H₄³⁺ as a square: a two-sided bound from Temple's inequality, with the next level bounded by Sturmians

An electron moves around these fixed nuclei, with positions (x, y, z) in bohr:
  1: charge 1 at (0.4, 0.4, 0)
  2: charge 1 at (−0.4, 0.4, 0)
  3: charge 1 at (−0.4, −0.4, 0)
  4: charge 1 at (0.4, −0.4, 0)
E is the ground-state energy. In atomic units, without the constant repulsion between the nuclei, H = −∇²/2 + V, where V is the sum over the nuclei of −(charge)/(distance from the nucleus). Write Δ for ∇².
A variational calculation with many Gaussians gives E ≈ −3.8778 (computed). It guides the search, but the proof does not rely on it. The task is to bound E from both sides, without a basis set. Proved bounds are rounded outwards at each step, and the window comes from the printed bounds.

Let E₁ be the next level among states that are even in x, y and z, as the lowest one is. On these states (H − E)(H − E₁) ≥ 0, as no level lies between. For a trial state with mean ⟨H⟩ < E₁ and variance σ² = ⟨H²⟩ − ⟨H⟩², that gives
  ⟨H⟩ − σ²/(E₁ − ⟨H⟩) ≤ E ≤ ⟨H⟩ (Temple's inequality).
E₁ may be replaced by a proved lower bound that is still above ⟨H⟩, but not by a variational estimate, which is too high. So first bound E₁ from below.

Let T = (k² − ∇²)/2. By the Birman–Schwinger principle, H has as many levels below −k²/2 as −kT⁻¹V has eigenvalues above k. For one nucleus of charge Z, that operator's eigenvalues are Z/n, and its eigenfunctions are the Sturmians of shell n, which are hydrogen-like orbitals that all have the exponent k. Keep the shells n ≤ N on each nucleus, and raise its other eigenvalues to Z/(N + 1). In the inner product ⟨f|T|g⟩, that gives
  −kT⁻¹V ≤ C + F,
where the number C is the sum of Z/(N + 1) over the nuclei, and F is the sum of Z(1/n − 1/(N + 1)) times the projection on each shell that is kept. F has finite rank, so its eigenvalues are those of a small matrix of the Sturmians' overlaps. These are polynomials times exponentials, such as (1 + kR) exp(−kR) for two 1s Sturmians a distance R apart. If C plus F's second largest eigenvalue on these states is at most k, then E₁ ≥ −k²/2. Here are the smallest such k, rounded up, as shells are added:
  N | size of the matrix | C | k | F's two largest eigenvalues | −k²/2, rounded down
  1 | 1 | 2.000 | 2.01 | 1.191 and no other | −2.1
  2 | 4 | 1.333 | 1.7 | 1.943, 0.365 | −1.5
One more step, not shown, raises the bound by less than 5% of its distance from the computed E, so it is not kept. At k = 1.7, the condition was verified in interval arithmetic, which proves E₁ ≥ −1.5.

Terms that are alike share a coefficient, and are written as sums:
  Σ is over all the nuclei
  Σ_K is over the pairs (1, 2), (1, 4), (2, 3) and (3, 4), 0.80 apart
  Σ_L is over the pairs (1, 3) and (2, 4), 1.1 apart
  Σ_T is over the triples (1, 2, 3), (1, 4, 3), (2, 1, 4) and (2, 3, 4)
Inside a sum, a, b and d are the electron's distances from the first, second and third nucleus. So |∇a| = 1 and Δa = 2/a, and c = ∇a·∇b is the cosine of the angle between the directions to the two nuclei. Also r² = x² + y² + z².

Now take ψ = P, with P a combination of Slater-like functions, so that Hψ = VP − ΔP/2. The variance is the mean square of Hψ/ψ − ⟨H⟩, the deviation of the local energy. The tables of regions show where that is large, but do not steer the search. Each round scans a fixed list of functions, with exponents and constants sized from the variational calculation, skipping any that are nearly combinations of those in use. Of the candidates that do not raise ⟨H⟩ too far, it keeps the one that gives the least σ². The others shown are sampled afterwards, favouring a low σ² or ⟨H⟩ but leaving out near-ties with the one kept. These rounds are only computed, and the last state is then treated rigorously.

Using the computed E, draw an exponent at random near 0.9√(−2E), and round it. Start with equal orbitals on all the nuclei, P = Σ(exp(−2.7a)).
Then ⟨H⟩ ≈ −3.72 and σ² ≈ 5.7. Temple's correction is about 5.7/2.2 ≈ 2.6.

Round 1. The variance comes from these regions:
  region | probability | share of σ² | mean deviation there
  within 0.3 of a nucleus | 21% | 89% | 2.4
  in between | 73% | 11% | −0.6
  over 1 from every nucleus | 6% | under 0.5% | −0.5
Some of the candidates have these Laplacians:
  f = exp(−4√(2 + r²)), Δf = (16r²/(2 + r²) + 4r²/((2 + r²)√(2 + r²)) − 12/√(2 + r²)) exp(−4√(2 + r²)).
  f = Σ_K((a − b)² exp(−1.35a − 1.35b)), Δf = Σ_K((4(a − b)/a − 2.7(a − b)²/a − 4(a − b)/b − 2.7(a − b)²/b + 4(1 − c) + 3.645(1 + c)(a − b)²) exp(−1.35a − 1.35b)).
  f = exp(−2.7√(0.5 + r²)), Δf = (7.29r²/(0.5 + r²) + 2.7r²/((0.5 + r²)√(0.5 + r²)) − 8.1/√(0.5 + r²)) exp(−2.7√(0.5 + r²)).
  f = Σ_L(exp(−0.54a − 2.16b) + exp(−2.16a − 0.54b)), Δf = Σ_L((−1.08/a − 4.32/b + 0.2916(17 + 8c)) exp(−0.54a − 2.16b) + (−4.32/a − 1.08/b + 0.2916(17 + 8c)) exp(−2.16a − 0.54b)).
  f = exp(−2.7√(2 + r²)), Δf = (7.29r²/(2 + r²) + 2.7r²/((2 + r²)√(2 + r²)) − 8.1/√(2 + r²)) exp(−2.7√(2 + r²)).
With the coefficients that minimize σ² for each of the 62 candidates, the results include:
  function | its coefficient | ⟨H⟩ | σ²
  exp(−4√(2 + r²)) | 510 | −3.867 | 0.0967
  Σ_K((a − b)² exp(−1.35a − 1.35b)) | −1.1 | −3.864 | 0.119
  exp(−2.7√(0.5 + r²)) | 13 | −3.871 | 0.0991
  Σ_L(exp(−0.54a − 2.16b) + exp(−2.16a − 0.54b)) | −4.6 | −3.854 | 0.165
  exp(−2.7√(2 + r²)) | 64 | −3.816 | 0.282
Keep exp(−4√(2 + r²)). Rounded, P = Σ(exp(−2.7a)) + 500 exp(−4√(2 + r²)).
Then ⟨H⟩ ≈ −3.867 and σ² ≈ 0.097. Temple's correction is about 0.097/2.4 ≈ 0.040.

Round 2. The variance comes from these regions:
  region | probability | share of σ² | mean deviation there
  within 0.3 of a nucleus | 16% | 34% | −0.17
  in between | 78% | 48% | 0.07
  over 1 from every nucleus | 6% | 18% | −0.4
Some of the candidates have these Laplacians:
  f = Σ(a exp(−2.7a)), Δf = Σ((2/a − 10.8 + 7.29a) exp(−2.7a)).
  f = Σ_K(exp(−1.35a − 1.35b)), Δf = Σ_K((−2.7/a − 2.7/b + 3.645(1 + c)) exp(−1.35a − 1.35b)).
  f = Σ_K(b² exp(−2.7a) + a² exp(−2.7b)), Δf = Σ_K((6 − 5.4b²/a + 7.29b² − 10.8bc) exp(−2.7a) + (6 − 5.4a²/b + 7.29a² − 10.8ac) exp(−2.7b)).
  f = Σ(a exp(−4a)), Δf = Σ((2/a − 16 + 16a) exp(−4a)).
  f = Σ_K(exp(−2.7a − 1.35b) + exp(−1.35a − 2.7b)), Δf = Σ_K((−5.4/a − 2.7/b + 1.8225(5 + 4c)) exp(−2.7a − 1.35b) + (−2.7/a − 5.4/b + 1.8225(5 + 4c)) exp(−1.35a − 2.7b)).
  f = Σ_K((a − b) exp(−2.7a) + (b − a) exp(−2.7b)), Δf = Σ_K((2/a − 5.4(a − b)/a − 2/b + 5.4(c − 1) + 7.29(a − b)) exp(−2.7a) + (−2/a + 2/b − 5.4(b − a)/b + 5.4(c − 1) + 7.29(b − a)) exp(−2.7b)).
With the coefficients that minimize σ² for each of the 61 candidates, the results include:
  function | its coefficient | ⟨H⟩ | σ²
  Σ(a exp(−2.7a)) | 0.40 | −3.8722 | 0.0700
  Σ_K(exp(−1.35a − 1.35b)) | 4.2 | −3.8715 | 0.0228
  Σ_K(b² exp(−2.7a) + a² exp(−2.7b)) | 0.020 | −3.8686 | 0.0957
  Σ(a exp(−4a)) | 0.50 | −3.8691 | 0.0725
  Σ_K(exp(−2.7a − 1.35b) + exp(−1.35a − 2.7b)) | 0.41 | −3.8631 | 0.0799
  Σ_K((a − b) exp(−2.7a) + (b − a) exp(−2.7b)) | 0.23 | −3.8717 | 0.0215
Keep Σ_K((a − b) exp(−2.7a) + (b − a) exp(−2.7b)). Rounded, P = Σ(exp(−2.7a)) + 160 exp(−4√(2 + r²)) + 0.23 Σ_K((a − b) exp(−2.7a) + (b − a) exp(−2.7b)).
Then ⟨H⟩ ≈ −3.8717 and σ² ≈ 0.022. Temple's correction is about 0.022/2.4 ≈ 0.0092.

Round 3. The variance comes from these regions:
  region | probability | share of σ² | mean deviation there
  within 0.3 of a nucleus | 16% | 6% | 0.06
  in between | 77% | 46% | 0.02
  over 1 from every nucleus | 7% | 48% | −0.36
Some of the candidates have these Laplacians:
  f = Σ_K(ab exp(−1.35a − 1.35b)), Δf = Σ_K((2a/b + 2b/a − 2.7a(2 + c) − 2.7b(2 + c) + 2c + 3.645ab(1 + c)) exp(−1.35a − 1.35b)).
  f = r² exp(−2.7√(2 + r²)), Δf = (6 + 7.29r⁴/(2 + r²) + 2.7r⁴/((2 + r²)√(2 + r²)) − 18.9r²/√(2 + r²)) exp(−2.7√(2 + r²)).
  f = Σ_L(b exp(−2.7a) + a exp(−2.7b)), Δf = Σ_L((2/b − 5.4b/a + 7.29b − 5.4c) exp(−2.7a) + (2/a − 5.4a/b + 7.29a − 5.4c) exp(−2.7b)).
  f = Σ(exp(−4a)), Δf = Σ((16 − 8/a) exp(−4a)).
With the coefficients that minimize σ² for each of the 58 candidates, the results include:
  function | its coefficient | ⟨H⟩ | σ²
  Σ_K(ab exp(−1.35a − 1.35b)) | 0.13 | −3.8774 | 0.00506
  Σ_T(abd exp(−0.9a − 0.9b − 0.9d)) | 0.077 | −3.8770 | 0.00615
  Σ(a exp(−4a)) | 0.042 | −3.8719 | 0.0211
  r² exp(−2.7√(2 + r²)) | 1.9 | −3.8771 | 0.00550
  Σ_L(b exp(−2.7a) + a exp(−2.7b)) | 0.097 | −3.8754 | 0.0139
  Σ(exp(−4a)) | −0.098 | −3.8738 | 0.0170
Keep Σ_K(ab exp(−1.35a − 1.35b)). Rounded, P = Σ(exp(−2.7a)) + 120 exp(−4√(2 + r²)) + 0.23 Σ_K((a − b) exp(−2.7a) + (b − a) exp(−2.7b)) + 0.13 Σ_K(ab exp(−1.35a − 1.35b)).
Then ⟨H⟩ ≈ −3.8774 and σ² ≈ 0.0051. Temple's correction is about 0.0051/2.4 ≈ 0.0021.
One more round finds a smaller σ², but it is below the search's preset floor on σ², so that state is not kept, and the search stops.

For the last state kept, integration with interval arithmetic on boxes, with separate bounds at the nuclei and far away, gives −3.87762 ≤ ⟨H⟩ ≤ −3.87726 and σ² ≤ 0.00516. Temple's correction is at most 0.00516/2.37 ≤ 0.00218, which proves −3.87980 ≤ E ≤ −3.87726, a window of 0.0025.